Is there a gap in a qutrit chain with the moves 001 ↔ 011 and 002 ↔ 222?

Each site of an infinite chain has the states |0⟩, |1⟩, |2⟩, and H = Σhᵢ, where hᵢ acts on 3 consecutive sites as P₁ + P₂ + P₃, with orthogonal projectors on
P₁: 2|001⟩ − |011⟩
P₂: 3|002⟩ + |222⟩
P₃: |100⟩
Bound Δ, the infimum of the positive spectrum over all finite defects and domain walls between zero-energy states.

All bounds are rounded outwards (lower ones down, upper ones up). The percentage width comes from the printed bounds.

Up to period 3, the repeating patterns on which no term acts are 0, 1, 01, 02, 12, 012, 021, 022, 112 and 122.

Upper bounds. H maps a finite defect in such patterns only to other shapes and positions of it, and any positive level among these is at least Δ. A search of hundreds of defects for low levels gave these examples:
- …111 002 000… and …111 222 000… form a closed class, which stays in place. On it 10H = [[19,3], [3,1]]. Here the lowest level is (10 − 3√10)/10 ≤ 0.05132.
- …111 0022 000…, …111 2222 000… and …111 2002 000… form a closed class, which stays in place. On it 10H = [[19,3,0], [3,2,3], [0,3,9]]. Here the lowest level is (10 − √91)/10 ≤ 0.04607.
- …111 00002 000…, …111 00222 000…, …111 22222 000…, …111 20022 000… and …111 22002 000… form a closed class, which stays in place. On it 10H = [[19,3,0,0,0], [3,20,3,0,0], [0,3,3,3,3], [0,0,3,9,0], [0,0,3,0,9]]. Here the lowest level is at most 0.04285, a root of 1000x⁴ − 5100x³ + 8390x² − 4551x + 180.

On 4 sites, h₁+h₂ splits the strings on which it acts into connected classes:
0001 0011 0111: [[4,−2,0], [−2,5,−2], [0,−2,1]]/5, eigenvalues 0, 3/5, 7/5
0002 0222 (and 5 more with this spectrum): [[9,3], [3,1]]/10, eigenvalues 0, 1
0022 2002 2222: [[9,0,3], [0,9,3], [3,3,2]]/10, eigenvalues 0, 9/10, 11/10
0100 (and 3 more with this spectrum): 1
1001 1011: [[9,−2], [−2,1]]/5, characteristic polynomial 5x² − 10x + 1, eigenvalues (5 − 2√5)/5, (5 + 2√5)/5
1002 1222: [[19,3], [3,1]]/10, characteristic polynomial 10x² − 20x + 1, eigenvalues (10 − 3√10)/10, (10 + 3√10)/10

On 5 sites, h₁+h₂+h₃ has these lowest classes:
00001 00011 00111 01111: [[4,−2,0,0], [−2,5,−2,0], [0,−2,5,−2], [0,0,−2,1]]/5, characteristic polynomial x(x − 1)(25x² − 50x + 17), eigenvalues 0, (5 − 2√2)/5, 1, (5 + 2√2)/5
00002 00222 20022 22002 22222: [[9,3,0,0,0], [3,10,0,0,3], [0,0,9,0,3], [0,0,0,9,3], [0,3,3,3,3]]/10, characteristic polynomial x(10x − 9)(1000x³ − 3100x² + 3090x − 981), eigenvalues 0, 0.676, 9/10, 1.08, 1.34
00010 00110 01110 (and 2 more with this spectrum): [[4,−2,0], [−2,5,−2], [0,−2,1]]/5, eigenvalues 0, 3/5, 7/5
01001 01011 (and 4 more with this spectrum): [[9,−2], [−2,1]]/5, characteristic polynomial 5x² − 10x + 1, eigenvalues (5 − 2√5)/5, (5 + 2√5)/5
01002 01222 (and 5 more with this spectrum): [[19,3], [3,1]]/10, characteristic polynomial 10x² − 20x + 1, eigenvalues (10 − 3√10)/10, (10 + 3√10)/10
10001 10011 10111: [[9,−2,0], [−2,10,−2], [0,−2,1]]/5, characteristic polynomial 25x³ − 100x² + 101x − 10, eigenvalues 0.111, 1.53, 2.36
10022 12002 12222: [[19,0,3], [0,9,3], [3,3,2]]/10, characteristic polynomial (x − 1)(100x² − 200x + 9), eigenvalues (10 − √91)/10, 1, (10 + √91)/10

Lower bounds. Let εₘ be the least nonzero level of m consecutive terms with open ends. Terms more than 2 apart commute, so their products are ≥ 0, and ‖h‖ ≤ 1. Squaring the block and adding its translates, as Knabe did, then gives Δ ≥ (mεₘ − 2²)/(m − 2), which no length below makes positive. More flexibly, a semidefinite program makes Σᵢⱼhᵢhⱼ/(m − |i − j|) − γΣhᵢ/m + Y⊗1 − 1⊗Y ≥ 0 on the block, where Y acts on the excited states of m − 1 terms, within each class of strings that they connect. Over all translates Y cancels and only distant products are missing, so H² ≥ γH and Δ ≥ γ.
m | largest matrix | εₘ ≥ | in the class of | unknowns in Y | γ | seconds
3 | 5 | 0.0460 | 10022 | 22 | fails (≈ −0.011) | 0.06
4 | 8 | 0.0428 | 100002 | 112 | fails (≈ −0.0075) | 0.1
5 | 13 | 0.0428 | 0100002 | 489 | 0.0417 | 3
6 | 21 | 0.0428 | 00100002 | 1977 | 0.04190 | 13

What mattered at m = 6. Each version of that inequality is limited by a worst block state (uncertified), whose products at distance 0, 1, … add up to about the best γ, in units of its energy. With Y = 0 it has 15, 15, 35, 15, 20, <1% of its energy on successive terms (averaged over degenerate states), whereas Y forces equal shares.
version | % of its energy in the leading parts of h | products by distance | γ
Y = 0 | P₂: 50, P₃: 50 | 1.000, −0.010, −1.418, ≈0, ≈0, ≈0 | none
no products beyond distance 2 | P₂: 55, P₃: 45 | 1.000, −0.470, −0.534 | none
full | P₂: 53, P₃: 47 | 1.0000, −0.0425, −0.9367, 0.0010, 0.0201, ≈0 | 0.04190

So 0.04190 ≤ Δ ≤ 0.04285, a width of 2.2% of the upper bound.